An electron in a layer with an electric field: local-energy bounds

In effective atomic units, H = −½ d²/dz² + 0.01z acts in the 1D continuum region 0 < z < 10, with ψ = 0 on both walls. The electric force is 0.01, towards the left wall. Bound E, the lowest level, from both sides.

Bounds, including intermediate ones, are rounded outwards (lower ones down, upper ones up). Gaps and shortfalls come from the printed numbers.

Since 0.01z ≥ 0, and the lowest level without it is at least 0.04934, E ≥ 0.04934.

Put z = 10x and write ψ = f(x). On 0 < x < 1,
  Hf = [−f″ + 20x f]/200.
The boundary conditions are f(0) = 0 and f(1) = 0. If f > 0 inside, E lies between the extremes of the local energy e = Hf/f (Barta). For e to stay finite, f needs f″(0) = 0 and f″(1) = 0.

For f = a₀ + a₁x + a₂x² + a₃x³ + a₄x⁴ that means a₀ = 0, a₂ = 0, a₀ + a₁ + a₂ + a₃ + a₄ = 0 and a₂ + 3a₃ + 6a₄ = 0, so f = x − 2x³ + x⁴ = x(1 − x)(1 + x − x²). Then e = (3 + 5x + 5x² − 5x³)/(50 + 50x − 50x²), which is least at x = 0 and greatest at x = 1, so 0.06 ≤ E ≤ 0.16.

Degree 5 allows:
  f = x(1 − x)(3 + 3x − 7x² + 3x³) = 3x − 10x³ + 10x⁴ − 3x⁵,
  f′ = 3 − 30x² + 40x³ − 15x⁴,
  f″ = −60x + 120x² − 60x³,
  200·Hf = 60x − 60x² + 60x³ − 200x⁴ + 200x⁵ − 60x⁶,
  e = (3 + 3x² − 7x³ + 3x⁴)/(30 + 30x − 70x² + 30x³).
Expand both polynomials in x^j(1 − x)^(4 − j):
j | numerator | denominator | ratio
0 | 3 | 30 | 0.1000
1 | 12 | 150 | 0.0800
2 | 21 | 200 | 0.1050
3 | 11 | 100 | 0.1100
4 | 2 | 20 | 0.1000
The denominators are positive, so f has no other zero and e is a weighted mean of the ratios. Rows 1 and 3 prove 0.0800 ≤ E ≤ 0.1100. Subdivision sharpens that to 0.0917 ≤ E ≤ 0.1045, with e least near x = 0.21.

Degree 10 does better:
  f = x(1 − x)(53 + 53x − 119x² − 29x³ + 138x⁴ − 49x⁵ − 48x⁶ + 43x⁷ − 10x⁸) = 53x − 172x³ + 90x⁴ + 167x⁵ − 187x⁶ + x⁷ + 91x⁸ − 53x⁹ + 10x¹⁰,
  f′ = 53 − 516x² + 360x³ + 835x⁴ − 1122x⁵ + 7x⁶ + 728x⁷ − 477x⁸ + 100x⁹,
  f″ = −1032x + 1080x² + 3340x³ − 5610x⁴ + 42x⁵ + 5096x⁶ − 3816x⁷ + 900x⁸,
  200·Hf = 1032x − 20x² − 3340x³ + 2170x⁴ + 1758x⁵ − 1756x⁶ + 76x⁷ − 880x⁸ + 1820x⁹ − 1060x¹⁰ + 200x¹¹,
  e = (516 + 506x − 1164x² − 79x³ + 800x⁴ − 78x⁵ − 40x⁶ − 480x⁷ + 430x⁸ − 100x⁹)/(5300 + 5300x − 11900x² − 2900x³ + 13800x⁴ − 4900x⁵ − 4800x⁶ + 4300x⁷ − 1000x⁸).
Expand both polynomials in x^j(1 − x)^(9 − j):
j | numerator | denominator | ratio
0 | 516 | 5300 | 0.097358
1 | 5150 | 53000 | 0.097170
2 | 21460 | 221300 | 0.096972
3 | 49285 | 507400 | 0.097132
4 | 69234 | 711100 | 0.097362
5 | 62433 | 642900 | 0.097112
6 | 37008 | 381100 | 0.097108
7 | 14047 | 144300 | 0.097346
8 | 3108 | 32000 | 0.097125
9 | 311 | 3200 | 0.097188
Rows 2 and 4 prove 0.096972 ≤ E ≤ 0.097362. Subdivision sharpens that to 0.097130 ≤ E ≤ 0.097359, with e least near x = 0.24.

The next level is Δ ≈ 0.151 higher. Polynomials fitted to flatten e about a numerical solution's energy, checked exactly, give:
degree | lower | upper | gap/Δ | seconds
6 | 0.0930 | 0.1025 | 0.063 | 0.008
8 | 0.09709 | 0.09725 | 0.0011 | 0.01
10 | 0.097163 | 0.097179 | 1.1e-4 | 0.01
12 | 0.09717069 | 0.09717116 | 3.1e-6 | 0.02
15 | 0.0971709257 | 0.0971709269 | 7.9e-9 | 0.03

At E ≈ 0.09717 the eigenfunction's series begins x − 3.24x³ + 1.67x⁴ + 3.15x⁵, and f/53 begins x − 3.25x³ + 1.70x⁴ + 3.15x⁵. The printed f of degree 10 has ⟨z⟩ ≈ 4.568, against 4.568 for the eigenfunction (both uncertified). Its bounds are 0.0015 Δ apart, while its mean energy is only 1.6e-8 Δ above E (from unrounded values). The comparison bound falls short of the best upper bound by 0.32 Δ (potential's minimum).

Local-energy bounds on the same level as the outer wall moves:
outer wall's z | lower | upper
7 | 0.13518 | 0.13519
9 | 0.10448 | 0.10449
10 | 0.09717 | 0.09718
13 | 0.08815 | 0.08816